A Delsarte–Yudin test of the axes through an eigenspace embedding of the Cameron graph as a ground state of 1/r⁶ on ℝP⁵⁴

N = 231 undirected axes in ℝ⁵⁵ act as classical particles. Two at an angle θ have the distance r = sin θ. The energy E sums 1/r⁶ over all 26565 pairs, and E₀ is its minimum. The candidate is the axes through the vertices of the Cameron graph, which is distance-regular with intersection array {30, 20; 1, 3}, projected on the eigenspace 9 of its adjacency matrix and normalized.

Bounds are rounded outwards (lower ones down, upper ones up). Unlike other decimals, differences from a bound (also as percentages) use its printed value.

A vertex has 30, 200 others at graph distances 1, 2. The eigenvalue equation for the inner products t_i at distance i reads 30t₁ = 9, 1 + 9t₁ + 20t₂ = 9t₁, so they are 3/10, −1/20. Their squares sum to 21/5 over all vertices, which confirms the dimension 231/(21/5) = 55. For axes these inner products are squared.

With t = cos²θ, a pair has f(t) = 1/(1 − t)³. The zonal polynomials of ℝP⁵⁴ are P₁ = (55t − 1)/54, P₂ = (1121t² − 114t + 1)/1008, P₃ = (75579t³ − 17995t² + 885t − 5)/58464, … Decimals are calculated from unrounded values, and then rounded.
t | partners n | f | P₁ | P₂ | P₃
1/400 | 200 | 1.007538 | −23/1440 | 5501/7680000 | −4.9582×10⁻⁵
9/100 | 30 | 1.327015 | 79/1080 | −257/1440000 | −0.00027388
So E/N = ½ Σ n f = 120.659. The candidate's structure factors S_k = 1 + Σ n P_k are S₁ = 0, S₂ = 218477/192000, S₃ = 0.98187, so it's a 1-design. Any configuration's S_k are sums of squares, and for h = Σ c_k P_k,
2E/N = 231c₀ − h(1) + Σ n (f − h) + Σ_(k≥1) c_k S_k.
A bound needs h ≤ f and c₁, c₂, … ≥ 0.

Interpolating f at its own 1/400, 1/400, 9/100, 9/100 gives Newton coefficients 1.007538, 3.030188, 7.096924, 13.40401, and h = 1.061219 + 3.692266 P₁ + 8.106239 P₂ + 10.36865 P₃. It proves E₀/N ≥ 110.956, and misses the candidate by (c₂S₂ + c₃S₃)/2 ≈ 9.70.

With S₁ = 0 the 230 partners have the mean t = 8/575, so Jensen's inequality suggests a tangent nearby. At t = 1/50, f = 125000/117649 and f′ = 3.252497, so the tangent is h = 1.056569 + 3.193361 P₁. The slack f − h = (2500/5764801)(t − 1/50)²(14801 − 19900t + 7500t²)/(1 − t)³ is nonnegative on [0, 1). Hence E₀/N ≥ (231c₀ − h(1))/2 ≈ (231 × 1.056569 − 500000/117649)/2, and
119.908 ≤ E₀/N ≤ 120.659.

These bounds differ by 0.751, which is 54% of the 1.39 saved over random positions. Of the slack, 26.3% comes from t = 1/400 and 73.7% from t = 9/100.